Two-dimensional H, 3 bohr off the centre of a cavity of radius 6, odd in x: a lower bound from the local energy, built term by term

An electron moves in the xz plane at distance a from a nucleus A of charge 1, fixed on the z axis at z = −1.5. Its distance from the point B on that axis at z = 1.5 is b, and a hard wall confines it to b ≤ 6. E is the lowest level that is odd in x. In atomic units
  H = −∇²/2 + V, with V = −1/a.
A large variational calculation gives E ≈ −0.165824 (computed). The task is to prove a lower bound without a basis set.

The configurations are |a − b| ≤ 3 ≤ a + b with b ≤ 6. Let c = (a² + b² − 9)/(2ab), the cosine of the angle between the directions to A and B. The lowest state is unique and has no nodes beyond those that its symmetry forces, so it is χ times a function of a and b, where χ = x. As ∇²χ = 0, ∇²(χf) = χΔf, where Δf = ∇²f + 2∇χ·∇f/χ. Then
  |∇a|² = 1, |∇b|² = 1, ∇a·∇b = c, Δa = 3/a, Δb = 3/b.

The local energy of φ = χ exp(−S) is
  W = Hφ/φ = V + ΔS/2 − |∇S|²/2.
For any state ψ of this form, integration by parts gives ⟨ψ|H − W|ψ⟩ = ∫|∇ψ − ψ∇φ/φ|²/2 ≥ 0, so E ≥ inf W (Barta's inequality). Here S must be finite inside the region. It may have cusps, but no kink across a line, which would add a delta function to W. W is concave in the coefficients of S, so optimizing them is a convex problem with one constraint for each configuration, and only a few constraints are active. Adding a multiple of f to S changes W at the rate Δf/2 − ∇S·∇f. It can raise the best bound by at most its coefficient times the sum of these rates, weighted by the active constraints' Lagrange multipliers. Limits are for ε → 0⁺. Where W diverges, the constraint is that its leading coefficient is not negative, and the rates are those of that coefficient. The rates use the printed coefficients. Multipliers and optimized values are only computed. The multipliers add up to 1, apart from those where W diverges, and negligible ones are left out. “Proved” means that W ≥ the bound, with its denominators cleared, was verified rigorously for all configurations by Bernstein subdivision. Proved bounds are rounded down, and the gaps and their percentages come from the bounds and E as printed.

Start with S = αa + β ln(36 − b²), for which
  W = (3α − 2)/(2a) − α²/2 − 4β/(36 − b²) + 2αβbc/(36 − b²) − 2(β² + β)b²/(36 − b²)².
With β = −0.08 and α = 0.67, E ≥ −0.224 is proved, which leaves a gap of 0.058 to the computed E.
At the optimum, the active constraints are:
  (1) a = 7, b = 4 (on the axis, on the side of B): W = −α²/2 + 2αβ/5 − 2β²/25 + 3α/14 − 7β/25 − 1/7, multiplier 0.64
  (2) a = 0.97, b = 3.97 (on the axis, on the side of A): multiplier 0.36
Constraint (1) lies on a = 3 + b, where
  W = (3α − 2)/(2(3 + b)) − 4β/(36 − b²) − 2βb²/(36 − b²)² − (α − 2βb/(36 − b²))²/2.

Each new term comes from a scan of simple ones, with constants sized from the variational wave function. Every candidate in turn is added, with all the coefficients roughly optimized, and one is picked by how much of the gap it closes, with a penalty for a long Δf. The other candidates shown are sampled afterwards, favouring those that gain, but leaving out any that beat it or nearly tie. Pairs of the candidates shown are tried too, though some may be skipped. A pair is kept only if it looks clearly better than those tried that include the term picked and have no tiny coefficient. The search also tries dropping a term that it added earlier, or changing any constant in it. These tries are reported only when they are adopted.

Round 1. About 30 candidates are tried for a term γf, including these:
  f = (a² − b²)², Δf = 72.
  f = a²/(10 + a), Δf = 8/(10 + a) − 7a/(10 + a)² + 2a²/(10 + a)³.
  f = b²/(10 + a), Δf = 8/(10 + a) − 3b²/(a(10 + a)²) − 4bc/(10 + a)² + 2b²/(10 + a)³.
  f = ln(136 − b²), Δf = −8/(136 − b²) − 4b²/(136 − b²)².
  f = a²b², Δf = 8a² + 8b² + 8abc.
With all the coefficients optimized again:
  f | rates at (1), (2) | weighted sum | best γ | bound
  (a² − b²)² | −240, −89 | −190 | −0.00018 | −0.209
  a²/(10 + a) | −0.30, 0.22 | −0.11 | −0.062 | −0.220
  b²/(10 + a) | −0.092, −0.31 | −0.17 | −0.16 | −0.208
  ln(136 − b²) | 0.011, 0.011 | 0.011 | 2.9 | −0.204
  a²b² | −60, 56 | −18 | no gain (meaning under about 1% of what is left to gain)
Keep ln(136 − b²), so that S = αa + β ln(36 − b²) + γ ln(136 − b²).
With γ = 2.9, β = −1 and α = 0.667, E ≥ −0.205 is proved, which leaves a gap of 0.039.
At the optimum, the active constraints are:
  (1) a = 5.8, b = 2.8 (on the axis, on the side of B): multiplier 1
  (2) a = ε, b = 3 + ε (at A): εW → 3α/2 − 1, multiplier 0.32
  (3) a = 3, b = 6 − ε (at the wall, on the axis, on the side of A): ε²W → −β²/2 − β/2, multiplier 0.03

Round 2. About 30 candidates are tried for a term δf, including these:
  f = b³, Δf = 15b.
  f = b⁴/(1 + a), Δf = 24b²/(1 + a) − 3b⁴/(a(1 + a)²) − 8b³c/(1 + a)² + 2b⁴/(1 + a)³.
  f = ab⁴, Δf = 24ab² + 3b⁴/a + 8b³c.
  f = (a² − b²)².
  f = ln(56 − b²), Δf = −8/(56 − b²) − 4b²/(56 − b²)².
  f = ln(20 + a²), Δf = 8/(20 + a²) − 4a²/(20 + a²)².
  f = a²/(10 + a).
With all the coefficients optimized again:
  f | rates at (1), (2), (3) | weighted sum | best δ | bound
  b³ | 3.6, 0, 0 | 3.6 | no gain
  b⁴/(1 + a) | 3.2, −120, 0 | −35 | −0.00034 | −0.197
  ab⁴ | 230, 120, 0 | 270 | no gain
  (a² − b²)² | −190, 0, 0 | −190 | −0.00026 | −0.184
  ln(56 − b²) | −0.0039, 0, 0 | −0.0039 | no gain
  ln(20 + a²) | −0.11, 0, 0 | −0.11 | −0.10 | −0.203
  a²/(10 + a) | −0.26, 0, 0 | −0.26 | −0.036 | −0.203
Keep (a² − b²)², so that S = αa + β ln(36 − b²) + γ ln(136 − b²) + δ(a² − b²)².
With δ = −0.00026, γ = 2.5, β = −1 and α = 0.67, E ≥ −0.1845 is proved, which leaves a gap of 0.019.
At the optimum, the active constraints are:
  (1) a = 4.04, b = 3.32 (on the side of B): multiplier 0.85
  (2) a = 0.5, b = 3.5 (on the axis, on the side of A): multiplier 0.15
  (3) a = 3, b = 6 − ε (at the wall, on the axis, on the side of A): ε²W → −β²/2 − β/2, multiplier 0.058
Constraint (2) lies on a = b − 3, where
  W = 4δ(b − 3)² − 8δb(b − 3) + 4δb² − 4γ/(136 − b²) − 2γb²/(136 − b²)² − 4β/(36 − b²) − 2βb²/(36 − b²)² + (3α − 2)/(2(b − 3)) − (α − 12δ(2b − 3)(b − 3) + 12δb(2b − 3) − 2γb/(136 − b²) − 2βb/(36 − b²))²/2.

Round 3. About 30 candidates are tried for a term ηf, including these:
  f = a²b².
  f = ab, Δf = 3a/b + 3b/a + 2c. It makes εW → 9η/2 at a = 3 + ε, b = ε, so η ≥ 0.
  f = a³, Δf = 15a.
  f = ln(46 − b²), Δf = −8/(46 − b²) − 4b²/(46 − b²)².
  f = ln(2 + a), Δf = 3/(a(2 + a)) − 1/(2 + a)².
  f = b²/(2 + a), Δf = 8/(2 + a) − 3b²/(a(2 + a)²) − 4bc/(2 + a)² + 2b²/(2 + a)³.
With all the coefficients optimized again:
  f | rates at (1), (2), (3) | weighted sum | best η | bound
  a²b² | 15, 46, 0 | 20 | 0.000042 | −0.1832
  ab | −1.15, 8.57, 0 | 0.31 | 0.0030 | −0.1835
  a³ | −6.5, 3.2, 0 | −5.0 | −0.00050 | −0.1829
  ln(46 − b²) | −0.020, 0.023, 0 | −0.014 | −0.19 | −0.1828
  ln(2 + a) | −0.077, 0.81, 0 | 0.056 | 0.16 | −0.1810
  b²/(2 + a) | 0.049, −5.3, 0 | −0.75 | −0.013 | −0.1754
Keep b²/(2 + a), so that S = αa + β ln(36 − b²) + γ ln(136 − b²) + δ(a² − b²)² + ηb²/(2 + a).
With η = −0.013, δ = −0.00025, γ = 2.04, β = −1 and α = 0.646, E ≥ −0.1758 is proved, which leaves a gap of 0.010.
At the optimum, the active constraints are:
  (1) a = 4.7, b = 4 (on the side of B): multiplier 0.56
  (2) a = 1.2, b = 1.8 (between A and B): multiplier 0.26
  (3) a = 0.96, b = 3.96 (on the axis, on the side of A): multiplier 0.18
  (4) a = 3, b = 6 − ε (at the wall, on the axis, on the side of A): ε²W → −β²/2 − β/2, multiplier 0.054

Round 4. About 25 candidates are tried for a term ζf, including these:
  f = b³.
  f = b⁴/(1 + a).
  f = a³.
  f = a³b², Δf = 8a³ + 15ab² + 12a²bc.
  f = a(a² − b²), Δf = 7a − 3b²/a − 4bc.
  f = ln(10 + a), Δf = 3/(a(10 + a)) − 1/(10 + a)².
  f = ab⁴.
With all the coefficients optimized again:
  f | rates at (1), (2), (3), (4) | weighted sum | best ζ | bound
  b³ | −6.20, 19.5, −10.1, 0 | −0.22 | no gain
  b⁴/(1 + a) | −0.85, 29, −89, 0 | −9.0 | −0.000062 | −0.1751
  a³ | −20, 6.3, 4.9, 0 | −8.7 | −0.00047 | −0.1738
  a³b² | −120, 16, 96, 0 | −46 | no gain
  a(a² − b²) | −8.4, 0.43, −12, 0 | −6.8 | −0.00088 | −0.1728
  ln(10 + a) | −0.037, 0.053, 0.061, 0 | 0.0040 | 0.89 | −0.1736
  ab⁴ | 62, 47, 400, 0 | 120 | 0.0000013 | −0.1752
Keep a(a² − b²), so that S = αa + β ln(36 − b²) + γ ln(136 − b²) + δ(a² − b²)² + ηb²/(2 + a) + ζa(a² − b²).
With ζ = −0.0009, η = −0.009, δ = −0.0003, γ = 2.04, β = −1 and α = 0.6413, E ≥ −0.1729 is proved, which leaves a gap of 0.0071.

In all, S = 0.6413a − ln(36 − b²) + 2.04 ln(136 − b²) − 0.0003(a² − b²)² − 0.009b²/(2 + a) − 0.0009a(a² − b²)
gives E ≥ −0.1729. The gap is 12% of the first one. Optimized, all the terms give −0.1728, and leaving out one that was added earlier would give:
  without ln(136 − b²): −0.190
  without (a² − b²)²: −0.193
  without b²/(2 + a): −0.1761